Moment hierarchy for the transverse-field Ising antiferromagnet on the bilayer triangular lattice, J = (1, 0.4), h = 2.5

Spins 1/2 with Pauli matrices X, Y, Z sit on the infinite bilayer triangular lattice. Its 2D cell has two sites (A1, A2), and A1(1,0) is A1 shifted by (1,0) cells. Each cell's seven bonds form two symmetry classes:
class 1, J₁ = 1: A1–A1(1,0), A1–A1(0,1), A1–A1(1,−1), A2–A2(1,0), A2–A2(0,1), A2–A2(1,−1) (in a layer, making separate nets)
class 2, J₂ = 0.4: A1–A2 (rungs, making dimers)
H = Σ J ZᵢZⱼ − h Σ Xᵢ counts each bond once, with h = 2.5. Bound the ground-state energy per site, e.

Bounds and proved ranges are rounded outwards (lower ends down, upper ends up). Gaps and percentages come from the printed numbers.

Let z₁, z₂ be the means of ⟨ZZ⟩ over each class and x that of ⟨X⟩ over the sites. Then e = 3z₁ + 0.2 z₂ − 2.5 x. Squares give a first bound. Products are symmetrized, so that anticommuting strings cancel, and a string outside H is bounded by ±1.
Call A1 site 0 and A1(1,0), A1(−1,0), A1(0,1), A1(0,−1), A1(1,−1), A1(−1,1), A2 sites 1 to 7, with T₁ = Z₀Z₁+Z₀Z₂+Z₀Z₃+Z₀Z₄+Z₀Z₅+Z₀Z₆, T₂ = Z₀Z₇ and T₃ = X₀. For V = −1.3 − 0.17 T₁ − 0.08 T₂ + T₃,
  0 ≤ V² = 1.69 + 0.442 T₁ + 0.208 T₂ − 2.6 T₃ + 0.0289 T₁² + 0.0272 T₁T₂ − 0.34 T₁T₃ + 0.0064 T₂² − 0.16 T₂T₃ + T₃².
On average T₁ = 6z₁, T₂ = z₂, T₃ = x, T₁² ≤ 24 + 12z₁, T₁T₂ ≤ 6, T₁T₃ = 0, T₂² = 1, T₂T₃ = 0 and T₃² = 1, so 2.9988 z₁ + 0.208 z₂ − 2.6 x ≥ −3.5532.
Multiplying by 25/26 gives e ≥ −3.41654 + R, with the remainder R = 0.11654 z₁ (rounded away from zero). Since z₁ ≥ −1, R ≥ −0.11654. So e ≥ −3.5331.

Any state bounds e from above. These repeat a unit along the given cell vectors, perhaps with commuting or disjoint gates on top, so that interval arithmetic can evaluate them on the infinite lattice.
optimized unit | repeated by | e ≤
six unentangled spins | (1,1) (1,−2) | −2.5794
six spins with 21 commuting gates exp(−iθSᶻSᶻ), one a bond, in local axes | (1,1) (1,−2) | −2.7117
two 12-site clusters | (3,0) (2,−4) | −2.6612
two 12-site clusters joined by six 4-site gates | (3,−3) (1,3) | −2.7089

The matrix ⟨P†Q⟩ over any list of operators is positive semidefinite in every state. A ground state averaged over symmetries keeps its energy, so entries can be equated under translations and 24 point operations, and many vanish or coincide by spin symmetries and time reversal. Optimizing over the remaining entries, or moments, is a semidefinite program, whose dual certificate is verified in interval arithmetic. The list is centred on A1, with 1 included, and reach is the sum of an operator's sites' distances from the centre, in bonds. For example, with A1, A1(1,0), A2, A1(−1,0) as sites 0 to 3, the matrix's real part includes
P \ Q | Z₀ | Z₁ | Z₂ | Z₃ | iY₀
Z₀ | 1 | z₁ | z₂ | z₁ | x
Z₁ | z₁ | 1 | ⟨Z₁Z₂⟩ | ⟨Z₁Z₃⟩ | 0
Z₂ | z₂ | ⟨Z₁Z₂⟩ | 1 | ⟨Z₁Z₂⟩ | 0
Z₃ | z₁ | ⟨Z₁Z₃⟩ | ⟨Z₁Z₂⟩ | 1 | 0
iY₀ | x | 0 | 0 | 0 | 1

rung | operators added (how many) | moments | e ≥ | relative gap to −2.7117 | uncertified z₁, z₂, x | seconds
1 | X, Y, Z to reach 1 (24); H's own bond strings to reach 1 (7) | 21 | −2.8756 | 6.0% | −0.25, −0.38, 0.82 | <0.1
2 | X, Y, Z to reach 2 (78); H's own bond strings to reach 2 (13) | 65 | −2.7861 | 2.7% | −0.21, −0.29, 0.84 | <0.1
3 | other Pauli strings on bonds to reach 2 (104) | 218 | −2.7650 | 2.0% | −0.18, −0.23, 0.88 | 0.3
4 | products of spins two steps apart to reach 2 (297) | 931 | −2.7592 | 1.8% | −0.17, −0.20, 0.89 | 3
5 | X, Y, Z to reach 5 (456); H's own bond strings to reach 5 (121) | 2876 | −2.7457 | 1.3% | −0.15, −0.16, 0.90 | 35

Starting from rung 4's −2.7592, each group of operators is either dropped or extended by one shell, and the extensions' gains were used to choose rung 5:
operators | e ≥ if dropped | next reach (how many) | moments | e ≥ if extended
X, Y, Z | −2.7667 | 3 (168) | 1284 | −2.7494
H's own bond strings | −2.7619 | 3 (43) | 1082 | −2.7589
other Pauli strings on bonds | −2.7708 | 3 (344) | 1886 | −2.7568
products of spins two steps apart | −2.7650 | 3 (621) | 2231 | −2.7576
Dropping other Pauli strings on bonds costs most, 0.0116 or 24% of that rung's gap. Of the extensions that were run, that of X, Y, Z gains most, 0.0098 or 21% of that rung's gap.

Rung 5 raises the −3.5331 worked out above to −2.7457, with a separate certificate that isn't printed. So −2.7457 ≤ e ≤ −2.7117, which is 0.1323 to 0.1663 below the unentangled state's −2.5794. Diagonalizing 16 sites with periods (3,−2) (1,2) gives an uncertified −2.6998, which the upper bound rules out for the infinite lattice. Minimizing and maximizing a mean under rung 4 and e ≤ −2.7117 bounds it too.
symmetry-averaged mean | rung 5, uncertified | best trial state | proved range
z₁ | −0.153 | −0.118 | −0.243 to −0.092
z₂ | −0.160 | −0.080 | −0.454 to 0.105
x | 0.901 | 0.937 | 0.762 to 0.968
ZZ on A1–A2(1,0) (2 steps) | 0.059 | not run | −0.063 to 0.203
ZZ on A1–A1(1,1) (2 steps) | 0.112 | not run | −0.022 to 0.387
ZZ on A1–A2(1,1) (3 steps) | −0.074 | not run | −0.395 to 0.165
ZZ on A1–A2(2,0) (3 steps) | 0.022 | not run | not run
ZZ on A1–A2(2,1) (4 steps) | 0.032 | not run | not run

At other values of h, rung 4 and a state with commuting gates, its repeating unit and angles chosen afresh for each row, give these bounds, beside the rung's uncertified means:
h | e ≥ | e ≤ | relative gap | z₁ | z₂ | x | ZZ on A1–A2(1,0)
1 | −1.6348 | −1.5952 | 2.5% | −0.31 | −0.61 | 0.59 | 0.28
1.5 | −1.9585 | −1.9073 | 2.7% | −0.27 | −0.48 | 0.70 | 0.22
2 | −2.3350 | −2.2781 | 2.5% | −0.22 | −0.34 | 0.80 | 0.16
3 | −3.2147 | −3.1868 | 0.88% | −0.13 | −0.13 | 0.93 | 0.05
3.5 | −3.6852 | −3.6670 | 0.50% | −0.11 | −0.09 | 0.95 | 0.03
4.5 | −4.6470 | −4.6377 | 0.20% | −0.09 | −0.06 | 0.97 | 0.02